Exactly solvable pieces for the spin-1 Heisenberg model on the ruby lattice with the short diagonals of its hexagons, J = (1, 1, 1/2)

Spins 1 sit on the infinite ruby lattice with the short diagonals of its hexagons. Its 2D cell has six sites (A1 to A6), and A2(1,0) is A2 shifted by (1,0) cells. Each cell's 18 bonds form three symmetry classes:
class 1, J₁ = 1: A1–A2(1,0), A1–A4(1,−1), A2–A4(0,−1), A3–A5(0,−1), A3–A6(1,−1), A5–A6(1,0) (making triangles)
class 2, J₂ = 1: A1–A3, A1–A5, A2–A3, A2–A6, A4–A5, A4–A6 (making hexagons)
class 3, J₃ = 1/2: A1–A2, A1–A4, A2–A4, A3–A5, A3–A6, A5–A6 (short diagonals, making triangles)
H = Σ J Sᵢ·Sⱼ counts each bond once, with ħ = 1. Bound the ground-state energy per site, e.

Decimal bounds are rounded outwards (lower ones down, upper ones up). Gaps and percentages come from the printed numbers.

Let cₖ be the mean of ⟨S·S⟩ over class k. The classes have 1, 1 and 1 bonds per site, so e = c₁ + c₂ + (1/2)c₃. An operator inequality on a small piece, averaged over its symmetry copies, constrains c₁, c₂ and c₃ in any state. Minimizing e under such constraints gives a lower bound. A piece's sites are numbered as listed, and a sum of spins shares its letter with its quantum number.

Single bonds allow −2 ≤ c₁, c₂, c₃ ≤ 1, so e ≥ −5, with the optimum c = (−2, −2, −2).

Stars.
(a) On the four-arm star {A1, A3, A5, A2(1,0), A4(1,−1)}, K = S₂+S₃+S₄+S₅ and T = S₁+K give S₁·K = (1/2)T(T+1) − (1/2)K(K+1) − 1, with minimum −5 at (K, T) = (4, 3) (next −4 at (3, 2), then −3 at (2, 1)). Its bonds 1–4, 1–5 (class 1) and 1–2, 1–3 (class 2) give 2c₁ + 2c₂ ≥ −5, which the last optimum's −8 violates.
(b) On the six-arm star {A1, A2, A3, A4, A5, A2(1,0), A4(1,−1)}, K = S₂+…+S₇ and T = S₁+K give S₁·K = (1/2)T(T+1) − (1/2)K(K+1) − 1, with minimum −7 at (K, T) = (6, 5) (next −6 at (5, 4), then −5 at (4, 3)). Its bonds 1–6, 1–7 (class 1), 1–3, 1–5 (class 2) and 1–2, 1–4 (class 3) give 2c₁ + 2c₂ + 2c₃ ≥ −7, which the last optimum's −12 violates.
By (a) and (b), e = (1/4)(2c₁ + 2c₂) + (1/4)(2c₁ + 2c₂ + 2c₃) ≥ −5/4 − 7/4 = −3, now at c = (−3/2, −1, −1).

Simplices.
(c) On the triangle {A1, A2(1,0), A4(1,−1)}, T = S₁+S₂+S₃ gives S₁·S₂ + S₁·S₃ + S₂·S₃ = (1/2)T(T+1) − 3, with minimum −3 at T = 0 (next −2 at 1, then 0 at 2). Its three bonds of class 1 give 3c₁ ≥ −3, which the last optimum's −9/2 violates.
(d) The triangle {A1, A2, A3} has the levels of (c). Its bonds 1–3, 2–3 (class 2) and 1–2 (class 3) give 2c₂ + c₃ ≥ −3, which the last optimum's −3 just meets.
By (c) and (d), e = (1/3)(3c₁) + (1/2)(2c₂ + c₃) ≥ −1 − 3/2 = −5/2, now at c = (−1, −1, −1).

Complete multipartite pieces gain nothing, as c = (−1, −1, −1) still satisfies both inequalities kept for these pieces: 2c₁ + 2c₂ ≥ −6, from equal weights on the square {A1, A6(1,0), A5, A2(1,0)} (opposite corners first); and 4c₂ + 4c₃ ≥ −10, from equal weights on the complete bipartite graph of 2 + 4 sites {A1, A6, A2, A3, A4, A5}.

Pieces with weighted inner bonds.
(e) On the bow tie {A1, A3, A5, A2(1,0), A4(1,−1)}, K = S₂+S₃, L = S₄+S₅, M = K+L and T = S₁+M give 2S₁·M + S₄·S₅ + S₂·S₃ = T(T+1) − M(M+1) + (1/2)L(L+1) + (1/2)K(K+1) − 6, with minimum −8 at (K, L, M, T) = (1, 1, 2, 1), (1, 2, 3, 2) and (2, 2, 4, 3) (next −7 at (0, 1, 1, 0) and (0, 2, 2, 1)), up to swapping like groups of sites. Its bonds 1–4, 1–5, 4–5 (class 1), 1–2, 1–3 (class 2) and 2–3 (class 3), counted with their weights, give 5c₁ + 4c₂ + c₃ ≥ −8, which the last optimum's −10 violates.
(f) On the three-triangle windmill {A1, A2, A3, A4, A5, A2(1,0), A4(1,−1)}, K = S₂+S₃, L = S₄+S₅, M = S₆+S₇, N = K+L+M and T = S₁+N give 2S₁·N + S₆·S₇ + S₄·S₅ + S₂·S₃ = T(T+1) − N(N+1) + (1/2)M(M+1) + (1/2)L(L+1) + (1/2)K(K+1) − 8, with minimum −11 at (K, L, M, N, T) = (1, 1, 1, 3, 2), (1, 1, 2, 4, 3), (1, 2, 2, 5, 4) and (2, 2, 2, 6, 5) (next −10), up to swapping like groups of sites. Its bonds 1–6, 1–7, 6–7 (class 1), 1–3, 1–5, 2–3, 4–5 (class 2) and 1–2, 1–4 (class 3), counted with their weights, give 5c₁ + 6c₂ + 4c₃ ≥ −11, which the last optimum's −15 violates.
By (e) and (f), e = (1/10)(5c₁ + 4c₂ + c₃) + (1/10)(5c₁ + 6c₂ + 4c₃) ≥ −4/5 − 11/10 = −19/10, now at c = (−11/15, −1, −1/3).

Trial states give upper bounds.
Point the spins in a plane, with A1 at 0°, A2 at 120°, A3 at 240°, A4 at 240°, A5 at 120°, A6 at 0° in every cell. Then c₁ = cos 120°, c₂ = cos 120° and c₃ = cos 120°, so e ≤ −5/4 = −1.25.
Put A3 and A4 down and A1, A2, A5 and A6 up in every cell. Then 4 of 6, 4 of 6 and 4 of 6 bonds are antiparallel, so c = (−1/3, −1/3, −1/3) and e ≤ −5/6 < −0.8333.
On each antiparallel bond of class 1 or 2, with i up and j down, now apply exp(−2iθ SˣᵢSʸⱼ), and write s = sin θ, u = cos θ. These gates commute, and a partner of spin S shortens a site's mean spin by u^(2S). Summing 2S over a site's partners gives m = 4 (A1, A2, A5, A6) and 8 (A3, A4). With g = uᵐ⁻¹, a gated bond's ⟨S·S⟩ is multiplied by gᵢgⱼ + s(gᵢ + gⱼ), and any other's by u^(2S) for each partner that its ends don't share:
  c₁ = (1/3)u⁴ − (2/3)u¹⁰ − (2/3)su³ − (2/3)su⁷
  c₂ = (1/3)u⁸ − (2/3)u¹⁰ − (2/3)su³ − (2/3)su⁷
  c₃ = (1/3)u⁴ − (2/3)u¹²
At s = 0.19, c ≈ (−0.47625, −0.49821, −0.22499) and e ≤ −1.0869.
Or isolate the bonds {A1, A3}, {A2, A6} and {A4, A5}, repeated in every cell. Rotation-averaged ground states make all other bonds vanish. So e ≤ (−3 × 2)/6 = −1.

Each row keeps the pieces above it, except in the last column. Gaps run from the exact fractions above to the −5/4 of the coplanar state, relative to its magnitude.
pieces added | inequalities kept for these pieces (the strongest for each left side) | e ≥ | gap | e ≥ from these and single bonds
single bonds | 6 | −5.0000 | 300% | −5.0000
stars | 16 | −3.0000 | 140% | −3.0000
simplices | 3 | −2.5000 | 100% | −2.5000
complete multipartite pieces | 2 | −2.5000 | 100% | −3.7500
pieces with weighted inner bonds | 130 | −1.9000 | 52% | −1.9000
The last column also rests on:
  for complete multipartite pieces, e = (1/2)c₁ + (1/4)(2c₁ + 2c₂) + (1/8)(4c₂ + 4c₃) ≥ −1 − 3/2 − 5/4 = −15/4
Of the inequalities kept in all rows together, 143 aren't printed above, as no bound in the table needs them.

So −1.9000 ≤ e ≤ −1.2500. The coplanar state, with c = (−1/2, −1/2, −1/2), leaves slack 3 in (e) and 7/2 in (f). Multiplied by 1/10 and 1/10, that is 46% and 54% of the gap of 13/20. With e ≤ −5/4, single bonds and the lettered inequalities force −1.000 ≤ c₁ ≤ 0.250; c₂ ≤ 0.750.

Varying J₂ alone also uses:
  4c₂ + c₃ ≥ −5, from weights 2 (1–2, 1–3) and 1 (2–3) on the triangle {A1, A3, A5}
  5c₂ + 2c₃ ≥ −6, from weights 3 (3–4) and 1 (1–3, 1–4, 2–3, 2–4) on the braced square {A2, A5, A1, A3}
  5c₁ + 5c₃ ≥ −8, from weights 2 (1–2, 1–3, 1–4, 1–5) and 1 (2–3, 4–5) on the bow tie {A1, A2, A4, A2(1,0), A4(1,−1)}
  5c₁ + 8c₂ + 4c₃ ≥ −13, from weights 2 (1–2, 1–3, 1–4, 1–5, 1–6, 1–7, 4–5, 6–7) and 1 (2–3) on the three-triangle windmill {A1, A2(1,0), A4(1,−1), A2, A3, A4, A5}
  15c₁ + 16c₂ + 16c₃ ≥ −33, from weights 6 (1–2, 1–3, 1–4, 1–5, 1–6, 1–7), 3 (2–3) and 2 (4–6, 4–7, 5–6, 5–7) on the 7-site piece {A1, A2(1,0), A4(1,−1), A2, A5, A3, A4}
The bound is then a broken line:
J₂ | optimal c | e ≥
0 to 1/2 | (−1, −21/40, −3/5) | −13/10 − (21/40)J₂
1/2 to 58/65 | (−1, −5/8, −1/2) | −5/4 − (5/8)J₂
58/65 to 1 | (−29/35, −6/7, −3/7) | −73/70 − (6/7)J₂
1 to 6/5 | (−11/15, −1, −1/3) | −9/10 − J₂
6/5 to 31/20 | (−23/35, −8/7, −1/7) | −51/70 − (8/7)J₂
31/20 to 2 | (−3/5, −4/3, 1/3) | −13/30 − (4/3)J₂